Proving Temple's hypothesis for ¹A₁′, ³A₂″ and ³E′ in He₅⁸⁺ (trigonal bipyramid, R = 1.25 bohr)

Two electrons move in the continuum around fixed nuclei: He(1) and He(2) are the poles of a trigonal bipyramid with every edge R, and He(3), He(4) and He(5) go round its equator, where R = 1.25. In atomic units Ĥ = h₁ + h₂ + 1/r₁₂, with h = −∇²/2 − 2/r_He(1) − 2/r_He(2) − 2/r_He(3) − 2/r_He(4) − 2/r_He(5). Energies omit the nuclear repulsion, 9·4/1.25 + 4/2.041 ≈ 30.760. The point group is D3h, with He(1) at (0, 0, 1.02) and He(3) at (0.72, 0, 0) and the others placed by symmetry. In each of the sectors ¹A₁′ (totally symmetric), ³A₂″ (transforming like z) and ³E′ (transforming like x), the levels are E₀ ≤ E₁ ≤ …, with each multiplet counted once. How much repulsion must a bound on E₁ keep for Temple's inequality to bound E₀?

Bounds are rounded outwards (lower ones and ρ down, upper ones up). Gaps and widths come from the printed numbers, and the gaps are rounded up.

For a normalized ψ of K symmetrized correlated Gaussians, λ = ⟨Ĥ⟩ is an upper bound and r = (Ĥ − λ)ψ is the residual. If λ < ρ ≤ E₁, then (Ĥ − E₀)(Ĥ − ρ) ≥ 0, which gives Temple's E₀ ≥ λ − ‖r‖²/(ρ − λ). Even with half its kinetic energy, h is certified to stay above −11.8. So with T the electrons' kinetic energy and any s > 0, Ĥ + c ≥ (T + s)/2 for c = 23.6 + s/2. Dividing the product by Ĥ + c discounts the residual's short wavelengths, and gives the weighted bound E₀ ≥ λ − μ(ρ + c)/(ρ − λ) for a certified μ ≥ 2⟨r|(T + s)⁻¹|r⟩. Both norms are rounded up far enough to cover the rounding of λ.

The states of h below −3.42 are counted by the eigenvalues above 1 of its Birman–Schwinger kernel. Expanding that in 1425 Sturmians, with a bound on the rest, shows that eigenvalue number 15 is at most 0.96, so there are only 14: 3×a₁′ + 3×a₂″ + 3×e′ + e″. Gaussian orbitals |i⟩ approximate those, and a₁′ + e′ + e″ + a₂″ more, marked °, allow for correlation. Bounds on their residuals prove h ≥ Σ eᵢ|i⟩⟨i| − 3.42(1 − P), where P projects on all 20. These are the main ones used below, with their radius about the centre of charge, their mean inverse distance from each kind of centre (which shows where they sit) and their e:

orbital | √⟨r²⟩ | ⟨1/r_He(1)⟩ | ⟨1/r_He(3)⟩ | e
1a₁′ | 0.803 | 1.00 | 1.30 | −9.663
1a₂″ | 1.09 | 1.42 | 0.87 | −7.647
1e′ | 0.983 | 0.79 | 1.34 | −7.381
2a₁′ | 1.22 | 1.41 | 0.90 | −6.275
3a₁′ | 1.5 | 0.67 | 0.80 | −4.856
2e′ | 1.4 | 0.66 | 0.89 | −4.647
2a₂″ | 2.0 | 0.71 | 0.61 | −3.860
3e′ | 2.0 | 0.55 | 0.67 | −3.798
3a₂″ | 1.7 | 0.85 | 0.67 | −3.559
4a₁′° | 1.5 | 0.76 | 1.12 | −2.824
4e′° | 1.6 | 0.68 | 1.04 | −2.552
4a₂″° | 1.7 | 1.26 | 0.77 | −1.697

Without repulsion a configuration has its bare energy, the sum of its e. A state with an electron outside P is only known to lie above −9.663 − 3.42 = −13.083, a ceiling on every bound from these orbitals. Bazley's projection restores part of the repulsion: by Cauchy–Schwarz, 1/r₁₂ is at least the operator that is (Q r₁₂ Q)⁻¹ on a set Q of configurations and 0 elsewhere, so that replacement lowers every level. A bound is set either by an eigenvalue of the matrix inside Q or by something left outside. Q starts from the lowest two configurations. Each later step adds the lowest one outside if that holds the bound down, and otherwise the one that gains most at that step. The first few give a certificate: with their bare energies D on a diagonal and a rounded matrix M ≥ Q r₁₂ Q, completing squares in D + M⁻¹ − x leaves as many negative ones as there are eigenvalues below x. That is done with the exact M⁻¹ and shown rounded, without terms under 0.0005, and rounding M and x can leave it a little below the table's row for the same configurations. The conclusions use each table's last row, and not these short certificates. Each table also shows how far below λ the two bounds on E₀ fall with that ρ, rounded up.

¹A₁′ has 4·5/2 (a₁′⊗a₁′) + 4·5/2 (a₂″⊗a₂″) + 4·5/2 (e′⊗e′) + 2·3/2 (e″⊗e″) = 33 configurations. With K = 64 (38 s), λ = −18.182290, ‖r‖² = 0.560, s = 5, c = 26.1 and μ = 0.000136.

added to Q | its bare energy | ρ set by | ρ | ρ − λ | Temple gap | weighted gap
nothing |  | 1a₁′ 2a₁′ | −15.938 | 2.244290 | 0.250 | 0.000616
(1a₁′)² | −9.663 − 9.663 = −19.326 | 1a₁′ 2a₁′ | −15.938 | 2.244290 | 0.250 | 0.000616
1a₁′ 2a₁′ | −9.663 − 6.275 = −15.938 | (1a₂″)² | −15.294 | 2.888290 | 0.194 | 0.000509
(1a₂″)² | −7.647 − 7.647 = −15.294 | Q's matrix | −15.185 | 2.997290 | 0.187 | 0.000496
2a₁′ 3a₁′ | −6.275 − 4.856 = −11.131 | Q's matrix | −15.180 | 3.002290 | 0.187 | 0.000495
1a₂″ 3a₂″ | −7.647 − 3.559 = −11.206 | Q's matrix | −15.176 | 3.006290 | 0.187 | 0.000495
(1e′)² | −7.381 − 7.381 = −14.762 | Q's matrix | −15.171 | 3.011290 | 0.186 | 0.000494
all 33 |  | Q's matrix | −15.157 | 3.025290 | 0.186 | 0.000492

Dropping the repulsion already gives ρ > λ. For the first three, with x = −15.186:

rows of M | rows of M⁻¹, to four decimals | diagonal of D + M⁻¹ − x
1.049  −0.132  0.182 | 0.9809  0.0657  −0.1113 | −3.1591
−0.132  1.334  −0.376 | 0.0657  0.8163  0.2134 | 0.0643
0.182  −0.376  1.382 | −0.1113  0.2134  0.7963 | 0.6883

The quadratic form is about −3.159(v₁ − 0.021v₂ + 0.035v₃)² + 0.692(v₃ + 0.305v₂)² + 0.0013v₂². Outside Q nothing is below (1e′)² at −14.762, so E₁ ≥ −15.186, against the table's −15.185.

³A₂″ has 4·4 (a₁′⊗a₂″) + 4·2 (e′⊗e″) = 24 configurations. With K = 128 (140 s), λ = −16.5420419, ‖r‖² = 0.261, s = 5, c = 26.1 and μ = 1.47×10⁻⁵.

added to Q | its bare energy | ρ set by | ρ | ρ − λ | Temple gap | weighted gap
nothing |  | 1a₂″ 2a₁′ | −13.922 | 2.6200419 | 0.0997 | 0.0000684
1a₁′ 1a₂″ | −9.663 − 7.647 = −17.310 | 1a₂″ 2a₁′ | −13.922 | 2.6200419 | 0.0997 | 0.0000684
1a₂″ 2a₁′ | −7.647 − 6.275 = −13.922 | 1a₁′ 2a₂″ | −13.523 | 3.0190419 | 0.0865 | 0.0000613
1a₁′ 2a₂″ | −9.663 − 3.860 = −13.523 | Q's matrix | −13.366 | 3.1760419 | 0.0822 | 0.0000590
2a₁′ 2a₂″ | −6.275 − 3.860 = −10.135 | Q's matrix | −13.345 | 3.1970419 | 0.0817 | 0.0000587
2a₁′ 3a₂″ | −6.275 − 3.559 = −9.834 | Q's matrix | −13.340 | 3.2020419 | 0.0816 | 0.0000586
2a₁′ 4a₂″° | −6.275 − 1.697 = −7.972 | Q's matrix | −13.333 | 3.2090419 | 0.0814 | 0.0000585
all 24 |  | Q's matrix | −13.329 | 3.2130419 | 0.0813 | 0.0000585

Dropping the repulsion already gives ρ > λ. For the first three, with x = −13.367:

rows of M | rows of M⁻¹, to four decimals | diagonal of D + M⁻¹ − x
1.446  −0.307  −0.205 | 0.7256  0.1146  0.0684 | −3.2174
−0.307  1.876  0.113 | 0.1146  0.5530  −0.0197 | −0.0020
−0.205  0.113  1.984 | 0.0684  −0.0197  0.5122 | 0.3562

The quadratic form is about −3.217(v₁ − 0.036v₂ − 0.021v₃)² + 0.358(v₃ − 0.048v₂)² + 0.0012v₂². Outside Q nothing is below 1a₁′ 3a₂″ at −13.222, so E₁ ≥ −13.367, against the table's −13.366.

³E′ has 4·4 (a₁′⊗e′) + 4·2 (a₂″⊗e″) + 4·3/2 (e′⊗e′) + 2·1/2 (e″⊗e″) = 31 configurations. With K = 128 (130 s), λ = −16.221159, ‖r‖² = 0.270, s = 5, c = 26.1 and μ = 4.36×10⁻⁵.

added to Q | its bare energy | ρ set by | ρ | ρ − λ | Temple gap | weighted gap
nothing |  | 1a₁′ 2e′ | −14.310 | 1.911159 | 0.142 | 0.000269
1a₁′ 1e′ | −9.663 − 7.381 = −17.044 | 1a₁′ 2e′ | −14.310 | 1.911159 | 0.142 | 0.000269
1a₁′ 2e′ | −9.663 − 4.647 = −14.310 | 1e′ 2a₁′ | −13.656 | 2.565159 | 0.106 | 0.000212
1e′ 2a₁′ | −7.381 − 6.275 = −13.656 | Q's matrix | −13.654 | 2.567159 | 0.106 | 0.000212
1a₁′ 4e′° | −9.663 − 2.552 = −12.215 | Q's matrix | −13.629 | 2.592159 | 0.105 | 0.000210
3a₁′ 2e′ | −4.856 − 4.647 = −9.503 | Q's matrix | −13.625 | 2.596159 | 0.104 | 0.000210
1e′ 4a₁′° | −7.381 − 2.824 = −10.205 | Q's matrix | −13.623 | 2.598159 | 0.104 | 0.000210
all 31 |  | Q's matrix | −13.614 | 2.607159 | 0.104 | 0.000209

Dropping the repulsion already gives ρ > λ. For the first three, with x = −13.655:

rows of M | rows of M⁻¹, to four decimals | diagonal of D + M⁻¹ − x
1.349  −0.046  −0.031 | 0.7424  0.0222  0.0149 | −2.6466
−0.046  1.526  0.021 | 0.0222  0.6561  −0.0087 | 0.0011
−0.031  0.021  1.509 | 0.0149  −0.0087  0.6631 | 0.6621

The quadratic form is about −2.647(v₁ − 0.008v₂ − 0.006v₃)² + 0.662(v₃ − 0.013v₂)² + 0.0012v₂². Outside Q nothing is below 1a₁′ 3e′ at −13.461, so E₁ ≥ −13.655, against the table's −13.654.

Below, E₀ is enclosed by λ and the smallest gap. Separate Ritz calculations bound E₁ from above. The width of E₀'s enclosure is given relative to the ionization energy (the ion's ground energy, from a separate trial function, less this level's upper bound: −9.662 + 18.182 = 8.520 for ¹A₁′, −9.662 + 16.542 = 6.880 for ³A₂″, −9.662 + 16.221 = 6.559 for ³E′).

sector | leading configurations of E₀ → E₁ (uncertified) | E₀ | width | E₁ | E₁ − E₀
¹A₁′ | (1a₁′)² (98%) → 1a₁′ 2a₁′ (85%) | [−18.182782, −18.182290] | 0.0058% | [−15.157, −15.078] | [3.025, 3.105]
³A₂″ | 1a₁′ 1a₂″ (over 99%) → 1a₂″ 2a₁′ (98%) | [−16.5421004, −16.5420419] | 0.00085% | [−13.329, −13.292] | [3.213, 3.251]
³E′ | 1a₁′ 1e′ (over 99%) → 1a₁′ 2e′ (99%) | [−16.221368, −16.221159] | 0.0032% | [−13.614, −13.564] | [2.607, 2.658]

The second Ritz value of ψ's Gaussians, −15.058 in ¹A₁′, −13.279 in ³A₂″ and −13.361 in ³E′, is above E₁ and would be a false ρ. The lowest triplet is ³A₂″, as the same methods give ³E′ ≥ −16.221368, ³A₁′ ≥ −15.191, ³E″ ≥ −14.264 and at least −13.999 in every other sector.